A particle in a polyiamond of 39 triangles

·· ·· ·· ▲A ·· ▲B ·· ·· ··
▲C ·· ▲D ▼E ▲F ▼G ▲H ·· ··
▼I ▲J ▼K ▲L ▼M ▲N ▼O ▲P ··
▲Q ▼R ▲S ▼T ▲U ▼V ▲W ·· ··
▼X ▲Y ▼Z ▲a ▼b ▲c ▼d ▲e ▼f
▲g ▼h ·· ▼i ▲j ▼k ▲l ▼m ··

These equilateral triangles of side 1 are joined along their common edges. Bound the lowest eigenvalue λ₁ of the continuum −∇² with hard walls. How fast do the bounds converge?

Bounds are rounded outwards (lower ones down, upper ones up), and the tabulated levels μ are rounded down. Gaps and errors come from the printed numbers.

The area is 39√3/4, so Faber–Krahn gives λ₁ ≥ 1.075. Along the three lattice directions, chord lengths ℓ are at most (6, 5, 5) in Z; (6, 5, 4) in L, M, S and T; (5, 5, 4) in a and b. Each chord costs at least π²/ℓ², |∇ψ|² is 2/3 of the three squared derivatives' sum, and no triangle, listed or not, has a smaller Σ1/ℓ² than the first, so λ₁ ≥ (2π²/3)(1/36 + 1/25 + 1/25) ≥ 0.7091.

Crouzeix–Raviart functions are linear on each triangle and match only at edge midpoints. Their lowest level μ obeys μu = 16u − 4s, where s sums u over the other edges of an edge's two triangles. By Collatz–Wielandt, the largest s/u for any positive u on the 47 inner edges bounds μ from below:

edge | u | s | s/u ≤
AE | 16 | 24 + 35 = 59 | 3.688
BG | 15 | 34 + 20 = 54 | 3.600
CI | 8 | 28 | 3.500
DE | 24 | 16 + 37 + 35 = 88 | 3.667
DK | 37 | 24 + 48 + 64 = 136 | 3.676
EF | 35 | 16 + 24 + 34 + 55 = 129 | 3.686
FG | 34 | 15 + 35 + 55 + 20 = 125 | 3.677
FM | 55 | 35 + 34 + 71 + 63 = 203 | 3.691
GH | 20 | 15 + 34 + 23 = 72 | 3.600
HO | 23 | 20 + 45 + 19 = 84 | 3.653
IJ | 28 | 8 + 48 + 46 = 102 | 3.643
JK | 48 | 37 + 28 + 46 + 64 = 175 | 3.646
JR | 46 | 28 + 48 + 33 + 61 = 170 | 3.696
KL | 64 | 37 + 48 + 71 + 80 = 236 | 3.688
LM | 71 | 55 + 64 + 80 + 63 = 262 | 3.691
LT | 80 | 64 + 71 + 78 + 82 = 295 | 3.688
MN | 63 | 55 + 71 + 45 + 61 = 232 | 3.683
NO | 45 | 23 + 63 + 61 + 19 = 166 | 3.689
NV | 61 | 63 + 45 + 71 + 45 = 224 | 3.673
OP | 19 | 23 + 45 = 68 | 3.579
QR | 33 | 46 + 15 + 61 = 122 | 3.697
QX | 15 | 33 + 22 = 55 | 3.667
RS | 61 | 46 + 33 + 78 + 65 = 222 | 3.640
ST | 78 | 80 + 61 + 65 + 82 = 288 | 3.693
SZ | 65 | 61 + 78 + 45 + 56 = 240 | 3.693
TU | 82 | 80 + 78 + 71 + 74 = 303 | 3.696
UV | 71 | 61 + 82 + 74 + 45 = 262 | 3.691
Ub | 74 | 82 + 71 + 61 + 59 = 273 | 3.690
VW | 45 | 61 + 71 + 31 = 163 | 3.623
Wd | 31 | 45 + 42 + 27 = 114 | 3.678
XY | 22 | 15 + 45 + 20 = 80 | 3.637
YZ | 45 | 65 + 22 + 20 + 56 = 163 | 3.623
Yh | 20 | 22 + 45 + 6 = 73 | 3.650
Za | 56 | 65 + 45 + 61 + 36 = 207 | 3.697
ab | 61 | 74 + 56 + 36 + 59 = 225 | 3.689
ai | 36 | 56 + 61 + 16 = 133 | 3.695
bc | 59 | 74 + 61 + 42 + 38 = 215 | 3.645
cd | 42 | 31 + 59 + 38 + 27 = 155 | 3.691
ck | 38 | 59 + 42 + 20 + 19 = 140 | 3.685
de | 27 | 31 + 42 + 11 + 13 = 97 | 3.593
ef | 11 | 27 + 13 = 40 | 3.637
em | 13 | 27 + 11 + 9 = 47 | 3.616
gh | 6 | 20 | 3.334
ij | 16 | 36 + 20 = 56 | 3.500
jk | 20 | 38 + 16 + 19 = 73 | 3.650
kl | 19 | 38 + 20 + 9 = 67 | 3.527
lm | 9 | 13 + 19 = 32 | 3.556

So μ ≥ 16 − 4×122/33 = 40/33, from QR. Liu's bound 1/λ₁ ≤ 1/μ + (0.1893h)² allows for what such functions miss on triangles of side h. With h = 1 it gives λ₁ ≥ 1.161. From above, take a continuous piecewise linear ψ with these values on the lattice with h = 1/2, where dots lie on the wall:

                 ·       ·
               ·   ·   ·   ·
     ·       ·   2   ·   2   ·
   ·   ·   ·   5   6   6   4   ·
 ·   1   ·   7  11  11   8   4   ·
   ·   3   9  14  15  13   7   2   ·
     ·   8  15  18  17  11   ·   ·   ·
   ·   6  13  18  19  16   9   ·
 ·   4   9  14  17  17  13   7   ·   ·   ·
   ·   4   7  11  14  13  10   5   1   ·
     ·   2   ·   7  10   9   6   3   ·
   ·   0   ·   ·   4   5   4   2   ·
 ·   ·   ·       ·   ·   ·   ·   ·

With Σψ² = 5582 and Σψψ′ = 15107 over neighbouring pairs, λ₁ ≤ 32(16746 − 15107)/(16746 + 15107) ≤ 1.647. On finer meshes, the same two methods give:

h | edges | μ | lower | upper | gap/upper | time
1/2 | 211 | 1.4185 | 1.4007 | 1.6363 | 14% | 20 ms
1/4 | 890 | 1.472784 | 1.46794 | 1.55712 | 5.7% | 30 ms
1/8 | 3652 | 1.495263 | 1.49401 | 1.52922 | 2.3% | 0.1 s
1/16 | 14792 | 1.50460 | 1.50428 | 1.51862 | 0.94% | 1.6 s (also bounding λ₂ to λ₅)

Given λ₂ ≥ 3.08 from the last mesh, Lehmann–Goerisch with 3373 quartic functions narrows this to 1.511371 ≤ λ₁ ≤ 1.511437.

Against λ₁ ≈ 1.51140, halving h divides the lower bound's error by 2.55, 2.50 and 2.44 in turn, and the upper bound's by 2.73, 2.57 and 2.47. The widest corners are 300°, where ψ grows as r^(3/5), so the factor should tend to 2^(6/5) = 2.30 rather than 4.